Band bottom of a rectangular array of quantum dots with plane group p2mg

A particle in the infinite continuum has H = −∇²/(4π²) + V. The cell is spanned by perpendicular vectors of lengths 1 and 0.8. With centres in fractional coordinates, V = −10 in discs of radius 0.17 centred at (1/4, 0.95) and (3/4, 0.05); and V = 0 elsewhere. Bound its least energy E₀.

Bounds are rounded outwards (lower ones down, upper ones up), and each term in a sum's upper bound is rounded up. Percentage widths come from the printed numbers.

The discs fill f = 2×π×0.17²/0.8 ≈ 0.22698 of the cell. So ⟨V⟩ ≈ −2.2698, its variance is σ² ≈ 17.55, and −10 ≤ E₀ ≤ −2.26. Wave vectors are listed in the reciprocal basis, so exp(2πi G·r) is periodic for integers G = (h, j), and |G|² = h² + 1.5625j². The ground state is periodic, and every wave but the constant has kinetic energy t = |G|² ≥ 1. Temple's bound fails, since 1 − 10 doesn't exceed ⟨V⟩. Capping all those t at 1 lowers H to 1 + V minus the projector on the constant. So E is a lower bound if 1 + V − E is positive, with harmonic mean at least 1. At E = −9.25 that mean is 1/(0.22698/0.25 + 0.77302/10.25) ≈ 1.017.

The Fourier coefficients are V(G) = V f F S, where F = 2J₁(x)/x at x = 2π|G| × radius, and S is the mean of exp(−2πi G·r) over the centres. Let w sum |V(G)|² over a set of equivalent G, so that by Parseval the w total σ². Among the first shells, it vanishes for (1, 0) and (3, 0). Off the constant, H ≥ t − 10, so by the Schur complement any E below −9 with Σ w/(t − 10 − E) ≤ ⟨V⟩ − E is a lower bound. Try E = −9.62, with F and w calculated from unrounded values:

G | count | t | x | F | S | w | w/(t − 0.38) ≤
(0, 1) | 2 | 1.5625 | 1.34 | 0.793 | 0.951 | 5.8626 | 4.958
(1, 1) | 4 | 2.5625 | 1.71 | 0.676 | 0.309 | 0.9005 | 0.413
(2, 0) | 2 | 4 | 2.14 | 0.528 | −1 | 2.875 | 0.795
(2, 1) | 4 | 5.5625 | 2.52 | 0.391 | −0.951 | 2.847 | 0.550
(0, 2) | 2 | 6.25 | 2.67 | 0.337 | 0.809 | 0.768 | 0.131
(1, 2) | 4 | 7.25 | 2.88 | 0.267 | 0.588 | 0.507 | 0.074

The remaining 3.79, or 22% of σ², has t ≥ 10.25 and adds at most 0.384. The total, 7.305, is under ⟨V⟩ − E ≥ 7.350, so E₀ ≥ −9.62, which is worse than −9.25.

In real space, cut out a disc of radius 0.253 around each dot, with a free (Neumann) wall, which can only lower the energy. These don't overlap, and H ≥ 0 between them. At E = −7.24 the radial solution J₀(qr) has q ≈ 10.438, no node, and u′/u ≈ −17.09 at r = 0.17. The outer solution, with decay rate 16.91 and no slope at the wall, has the lower value −17.21 there. Joined, they make a positive u with Hu ≥ Eu, so E₀ ≥ −7.24, which is better than −9.25.

Now keep all waves below t = Λ, and write [g] for a function's matrix in them. Schur's bound subtracts ([V²] − [V]²)/(Λ − 10 − E) from [V]. Capping the kinetic energy at Λ replaces [V] by [1/(Λ + V − E)]⁻¹ − Λ + E, since a positive g is at least [1/g]⁻¹. Either way, E is a lower bound if t plus that matrix has no eigenvalue below E.

waves | Λ | Ritz (upper) | Schur | capped | width/(⟨V⟩ − E₀) | time
1 | 1 | −2.26 | −11.01 | −9.25 | 145% | 2 ms
9 | 4 | −5.91 | −10.27 | −7.89 | 41% | 3 ms
23 | 10.25 | −6.88 | −7.75 | −7.32 | 9.1% | 3 ms
71 | 29 | −7.067 | −7.181 | −7.156 | 1.8% | 7 ms
199 | 80.6 | −7.097 | −7.116 | −7.115 | 0.37% | 42 ms
603 | 239 | −7.1013 | −7.1049 | −7.1049 | 0.075% | 0.6 s

So −7.1049 ≤ E₀ ≤ −7.1013. The table's percentages take ⟨V⟩ − E₀ as 4.8315. From 71 waves on, the width falls about as Λ^−1.5. The Ritz state has kinetic energy 2.0, and 91% of its weight in the discs, which fill 23%.

Second-order perturbation theory has Σw/t ≈ 3.752 + 0.351 + 0.719 + 0.512 + 0.123 + 0.070, plus at most 0.370. Its energy, in [−8.17, −7.79], is provably too low.

At other strengths:

V scaled by | ⟨V⟩ | capped, one wave | E₀ from 199 waves
−1 | 2.27 | 0.21 | [0.556, 0.560]
0.25 | −0.57 | −1.82 | [−1.007, −1.004]
1 | −2.27 | −9.25 | [−7.115, −7.097]
4 | −9.08 | −39.24 | [−36.231, −36.138]